The first gap of a non-separable two-dimensional optical lattice, without searching the zone

An atom in the infinite continuum has H = −(∂x² + 2∂y²) + V, of period 2π in each coordinate, with

V = −1.5 C₁ − 1.5 C₂ − C₃ − 2 C₄ − 0.8 C₅
C₁ = cos x
C₂ = cos y
C₃ = cos 2x
C₄ = cos x cos y
C₅ = cos 2y

All quantities are dimensionless, and Eₙ(k) is the nth Bloch level. Bound Δ = min E₂(k) − max E₁(k).

Bounds are rounded outwards (lower ones down, upper ones up). Percentages and bounds on Δ come from the printed numbers.

First compare with separable potentials. For factors in [−1, 1], a product falls short of 1 by at most the sum of their shortfalls, and is at most the mean of their squares. Both bounds are exact at the origin:

−1 + cos x + cos y ≤ C₄ ≤ 1/2 + (1/4) cos 2x + (1/4) cos 2y
V ≥ V₋ = −1 − 1.5 cos x − 1.5 cos 2x − 1.5 cos y − 1.3 cos 2y
V ≤ V₊ = 2 − 3.5 cos x − cos 2x − 3.5 cos y − 0.8 cos 2y

Their bands are sums of one-dimensional bands, whose edges are periodic or antiperiodic levels. Leaving out the constants:

axis | V₋: band 1 starts above | V₋: band 2 starts above | V₊: band 1 ends below
x | −1.307 | 0.882 | −2.734
y | −0.748 | 1.205 | −2.028

So E₁ ≤ 2 − 2.734 − 2.028 = −2.762 and, exciting along y, E₂ ≥ −1 − 1.307 + 1.205 = −1.102. That proves Δ ≥ 1.66.

Next put walls at x, y = ±π. Every Bloch state is allowed by free (Neumann) walls, and every state within hard (Dirichlet) walls obeys any Bloch condition. So at all k, E₂ is at least the second free level N₂, and E₁ at most the first hard level D₁. The box's states separate by parity. Term by term, V ≥ v = −(1.5×1 + 1.5×1 + 1×1 + 2×1 + 0.8×1) = −6.8.

The factor cosⁿ(x/2) vanishes on the walls, and has ⟨−∂x²⟩ = n²/(8n − 4) and ⟨cos hx⟩ = n!²/[(n − h)!(n + h)!]. The product with n = 6 and 3 has kinetic energy 9/11 + 9/10, and ⟨C₁⟩ = 6/7, ⟨C₂⟩ = 3/4, ⟨C₃⟩ = 15/28, ⟨C₄⟩ = 9/14 and ⟨C₅⟩ = 3/10. So D₁ ≤ −2.753.

N₂ is the least of the second all-even free level and the other parities' lowest ones.

In large bases of sines and cosines, Ritz's method and a Schur complement, with V ≥ −6.8 on the omitted functions, give:

walls | first function | its energy | lowest level | second level
free | 1 | 0 | [−2.848, −2.847] | [1.095, 1.096]
free | sin(y/2) | 1.25 | [0.413, 0.414] | –
free | sin(x/2) | 1 | [0.01352, 0.01353] | –
free | sin(x/2) sin(y/2) | 1.75 | [1.604, 1.605] | –
hard | cos(x/2) cos(y/2) | −1.25 | [−2.83231, −2.83230] | –

So N₂ ≥ 0.01352, from the sin(x/2) level, D₁ ≤ −2.83230, and Δ ≥ 2.84582. Conversely, E₂ ≤ 0.01353 at k = (1/2, 0) and E₁ ≥ −2.83231 at (1/2, 1/2), so Δ ≤ 2.84584. Reflected in the walls, a box's states are Bloch states, and here the walls lose nothing within the precision. Smaller bases, with at least one function for each level, fall short of that upper bound on Δ as follows.

kinetic energy up to | free functions | N₂ ≥ | D₁ ≤ | Δ ≥ | relative shortfall | time
1 | 5 | −5.33 | −1.24 | −4.09 | 244% | 19 ms
2.5 | 9 | −4.07 | −1.24 | −2.83 | 199% | 41 ms
5 | 16 | −1.88 | −2.46 | 0.58 | 80% | 18 ms
10 | 28 | −0.16 | −2.73 | 2.57 | 9.7% | 26 ms
20 | 51 | 0.0098 | −2.8295 | 2.8393 | 0.23% | 20 ms
40 | 98 | 0.01352 | −2.83226 | 2.84578 | 0.0021% | 26 ms

Moving one pair of walls to 0 and 2π gives N₂ ≥ −2.848 and D₁ ≤ 0.066 for x; N₂ ≥ −2.833 and D₁ ≤ 0.428 for y. Each of these fails to separate the bands.